A one-dimensional atom ABC with contact forces

The real line holds one particle A of mass 1 and charge −1, one particle B of mass 2 and charge −1 and a fixed centre C of charge 3. H = Σpᵢ²/2mᵢ + Σgᵢⱼδ(xᵢ − xⱼ) over three pairs (ħ = 1), with the charges' products g(AB) = 1, g(AC) = −3 and g(BC) = −3. Is ABC stable, and where is the bottom E of its spectrum?

Decimal bounds, including those on the margin of stability, are rounded outwards (lower ones down, upper ones up). Percentages come from the printed bounds.

A pair of reduced mass μ has the cusp exp(−κ|x|), with κ = −μg: κ(AB) = −1 × 2/3 = −2/3, κ(AC) = 3 × 1 = 3 and κ(BC) = 3 × 2 = 6. So AC is bound at −½ × 3 × 3 = −9/2 and BC is bound at −½ × 6 × 3 = −9.

Share each particle's kinetic energy equally among its attractive pairs (one for A, one for B), which then have reduced masses μ(AC) = 1 and μ(BC) = 2. Dropping the AB repulsion leaves E ≥ −Σμg²/2 = −27/2 = −13.5000.

Barta: E is at least the least Hψ/ψ of any positive ψ. The product ψ of the three cusps cancels every δ, and decays in each gap at the rate a = Σκ of the pairs spanning it. With vᵢ = −∂ᵢ ln ψ/mᵢ, the three orderings up to reflection have
ordering | a | v | Hψ/ψ = −Σ½mv² | probability
ABC | 7/3, 9 | −7/3, −10/3, 0 | −49/18 − 100/9 = −83/6 | 8/25
ACB | 7/3, 16/3 | −7/3, 0, 8/3 | −49/18 − 64/9 = −59/6 | 27/50
BAC | 16/3, 9 | −8/3, −11/3, 0 | −64/9 − 121/18 = −83/6 | 7/50
The least value, in ABC and BAC, proves E ≥ −83/6 ≥ −13.8334. The probabilities go as 1/Πa, and averaging gives E ≤ −1751/150 ≤ −11.6733.

The v need not be a gradient. Squaring ∂ᵢ + mᵢvᵢ proves E ≥ −max Σ½mv² whenever the separation speeds of two neighbours, before and after their exchange, add up to at least −2g: −2 for AB, 6 for AC and 6 for BC. The centre C keeps v = 0. The optimum rounds to this, with v reversed and negated in mirror images.
ordering | v | Σ½mv²
ABC | −2.11, −3.08, 0 | 11.71245
ACB | −2.55, 0, 2.92 | 11.77765
BAC | −2.42, −3.45, 0 | 11.80765
In ACB, for instance, AC has 2.55 + 3.45 = 6 with CAB and CB has 2.92 + 3.08 = 6 with ABC. Hence E ≥ −11.80765.

For an upper bound, let the rate in a gap depend freely on the two groups that it separates: a = 2.4 for A–BC, 5.5 for B–AC and 8.8 for C–AB.
ordering | probability, rounded to sum to 1 | v | Σ½mv² | contacts Σga
ABC | 0.3293 | −2.4, −3.2, 0 | 13.12 | 2.4 − 26.4 = −24
ACB | 0.5270 | −2.4, 0, 2.75 | 10.44 | −7.2 − 16.5 = −23.7
BAC | 0.1437 | −2.75, −3.3, 0 | 13.01 | 5.5 − 26.4 = −20.9
The unrounded entries give E ≤ −11.7034, and sums of 3, 8 and 24 such functions give −11.7134, −11.7245 and −11.7267 (0.71 s).

Against E ≤ −11.7267, relative gaps are 15% for shared kinetic energy, 18% for Barta and 0.28% for the unrounded v, whose bound is −11.7595 (9 ms). Dropping the AB repulsion lowers that to −13.500. Uncertified, the optimum's multipliers (and the trial state) give probability 0.497 (0.513) to ACB, 0.350 (0.340) to ABC and 0.153 (0.147) to BAC, while ⟨δ⟩ is 1.48 (1.55) for AB, 2.54 (2.53) for AC and 5.79 (5.80) for BC.

Thresholds are −9 for A + BC, −9/2 for B + AC and 0 for C + AB. So ABC is stable, by at least 2.7267 and at most 2.7595, against A + BC.